The ground-state spin of V₁₁Cr as a truncated tetrahedron

Site 1 is Cr³⁺ (s = 3/2); sites 2…12 are V⁴⁺ (s = 1/2). H = Σ J Sᵢ·Sⱼ over 18 bonds (model values, cm⁻¹):
J = 200 on 3–4, 5–7, 7–8, 8–9
J = 100 on 2–3, 2–4, 3–9, 4–5, 5–6, 6–7, 6–12, 8–10, 9–10, 10–11, 11–12
J = 10 on 1–2, 1–11, 1–12
Without diagonalizing, which total spin from 0 to 7 has the least energy E(S)? M is the total Sᶻ.

Bounds are rounded outwards (lower ones down, upper ones up) unless marked “about”. Differences and the percentage come from the printed bounds.

Lieb–Mattis fails on the loop 1–11–12–1, with its 3 antiferromagnetic bonds. A best collinear state turns 2, 3, 5, 6, 8, 11 down and frustrates 1–12, 2–3, 5–6, 9–10, for an energy −497.5 + 2×82.5 = −332.5 and |M| = 1.

S(A) sums the spins on the sites A, and a ⊗ b → c gives the sizes of two spins and of their sum. In a coupled state Sᵢ acts as gᵢS(A) (projection theorem), with g = 1 at first. Joining A to B adds the energy K times the product S(A)·S(B), where K = Σ J gᵢgⱼ over the bonds between them:
  S₈ with S₉, 1/2 ⊗ 1/2 → 0: product (0 − 0.75 − 0.75)/2 = −0.75, K = 200, energy −150.
  S₃ with S₄, 1/2 ⊗ 1/2 → 0: product (0 − 0.75 − 0.75)/2 = −0.75, K = 200, energy −150.
  S₅ with S₇, 1/2 ⊗ 1/2 → 0: product (0 − 0.75 − 0.75)/2 = −0.75, K = 200, energy −150.
  S₆ with S₁₂, 1/2 ⊗ 1/2 → 0: product (0 − 0.75 − 0.75)/2 = −0.75, K = 100, energy −75.
  S₁₀ with S₁₁, 1/2 ⊗ 1/2 → 0: product (0 − 0.75 − 0.75)/2 = −0.75, K = 100, energy −75.
  S₁ with S₂, 3/2 ⊗ 1/2 → 1: product (2 − 3.75 − 0.75)/2 = −1.25, K = 10, energy −12.5.
So min E ≤ −3×150 − 2×75 − 12.5 = −612.5, with S = 1 carried by S(1,2). A matrix-product state certifies E(1) ≤ −674.18. Any sector with a lower bound above that is out.

Split H − 215M into solvable pieces, whose minima add up to a lower bound. M′ is a piece's own M:
  10 S₁·S₂ − 65M′ is least at 3/2 ⊗ 1/2 → 2: 10×0.75 − 65×2 = −122.5
  10 S₃·S₄ − 10M′ is least at 1/2 ⊗ 1/2 → 0: 10×(−0.75) − 10×0 = −7.5
  55 S₃·S₉ − 55M′ is least at 1/2 ⊗ 1/2 → 0: 55×(−0.75) − 55×0 = −41.25; likewise S₄·S₅
  10 S₅·S₇ − 10M′ is least at 1/2 ⊗ 1/2 → 0: 10×(−0.75) − 10×0 = −7.5; likewise S₈·S₉
  100 S₆·S₁₂ − 100M′ is least at 1/2 ⊗ 1/2 → 0: 100×(−0.75) − 100×0 = −75; likewise S₁₀·S₁₁
  20 S₇·S₈ − 20M′ is least at 1/2 ⊗ 1/2 → 0: 20×(−0.75) − 20×0 = −15
  90 S₁₁·S₁₂ − 90M′ is least at 1/2 ⊗ 1/2 → 0: 90×(−0.75) − 90×0 = −67.5
  45 S₃·S(4,9) is least at 1/2 ⊗ 1 → 1/2: 45×(−1) = −45; likewise S₄·S(3,5)
  90 S₇·S(5,8) − 35M′ is least at 1/2 ⊗ 1 → 1/2: 90×(−1) − 35×(1/2) = −107.5; likewise S₈·S(7,9)
  5 S(1,11,12)² − 25M′ is least at spin 3/2: 5×3.75 − 25×(3/2) = −18.75
  50 S(2,3,4)² − 150M′ is least at spin 1/2: 50×0.75 − 150×(1/2) = −37.5
  50 S(5,6,7)² − 115M′ is least at spin 1/2: 50×0.75 − 115×(1/2) = −20; likewise S(8,9,10)²
Bonds in several pieces get their full J: 100 + 2×45 + 10 = 200 on 3–4; 55 + 45 = 100 on 3–9; 100 + 90 + 10 = 200 on 5–7; 2×90 + 20 = 200 on 7–8; 90 + 10 = 100 on 11–12 (and bonds equivalent by symmetry). The pieces' fields total 65 + 25 = 90 on 1; 150 + 65 = 215 on 2; 150 + 55 + 10 = 215 on 3, 4; 115 + 55 + 35 + 10 = 215 on 5, 9; 115 + 100 = 215 on 6, 10; 115 + 2×35 + 20 + 10 = 215 on 7, 8; 100 + 90 + 25 = 215 on 11, 12. The field missing on single spins costs at most 125×(3/2) = 187.5. Subtract the squares' s(s+1) terms, 363.75. The sum is −122.5 − 7.5 − 2×41.25 − 2×7.5 − 2×75 − 15 − 67.5 − 2×45 − 2×107.5 − 18.75 − 37.5 − 2×20 − 187.5 − 363.75 = −1412.5, so at M = S, E(S) ≥ −1412.5 + 215S. That reaches −674.18 at S ≈ 3.43, and excludes S ≥ 4.

A moment bound minimizes ⟨H⟩ requiring only ⟨O†O⟩ ≥ 0 for spin polynomials O of a given degree (at degree 3, scalars and vectors on connected sites), and that S² acts as S(S+1) in the moments used. Optimality adds two facts about a sector's lowest state: ⟨[H, Sᵢ·Sⱼ×Sₖ]⟩ = 0, and ⟨[O, [H, O]]⟩ ≥ 0 for O = Σ c Sᵢ·Sⱼ. Certified bounds on E(S) (costs are for S = 1), with a dash where one wasn't run:
S | multiplets | degree 1 (36 moments, <0.1 s) ≥ | degree 2 (826, 1 s) ≥ | + optimality (826, 3 s) ≥ | + degree 3 (2378, 11 s) ≥ | trial ≤
0 | 165 | −1003.43 | −618.44 | −615.84 | −610.85 | −610.21
1 | 407 | −1048.43 | −677.15 | −676.02 | −674.36 | −674.18
2 | 451 | −1024.68 | −657.74 | −656.35 | −654.37 | −654.14
3 | 329 | −984.46 | −591.76 | – | – | –
The spins not listed are already excluded.

Degree 1 removes none; degree 2 removes S = 0, 2 and 3. E(1) is enclosed to 0.18 cm⁻¹ (0.027% of 674.18). So the ground state has S = 1, as the collinear state suggests. The lowest level of another spin lies between −654.37 + 674.18 = 19.81 and −654.14 + 674.36 = 20.22 cm⁻¹ higher. In H − hM, no higher spin crosses before h = 19.81 cm⁻¹, about 21 T at g = 2 (0.9337 cm⁻¹ per tesla).

Uncertified mean ⟨Sᶻᵢ⟩ at M = S = 1 in the last relaxation (trial state in brackets): 1.25 (1.25) on {1}, −0.25 (−0.25) on {2}, 0.01 (0.01) on {3,4}, −0.01 (−0.01) on {5,9}, 0.03 (0.03) on {6,10}, −0.001 (−0.001) on {7,8}, −0.03 (−0.03) on {11,12}. Over all sites they add up to M, apart from rounding.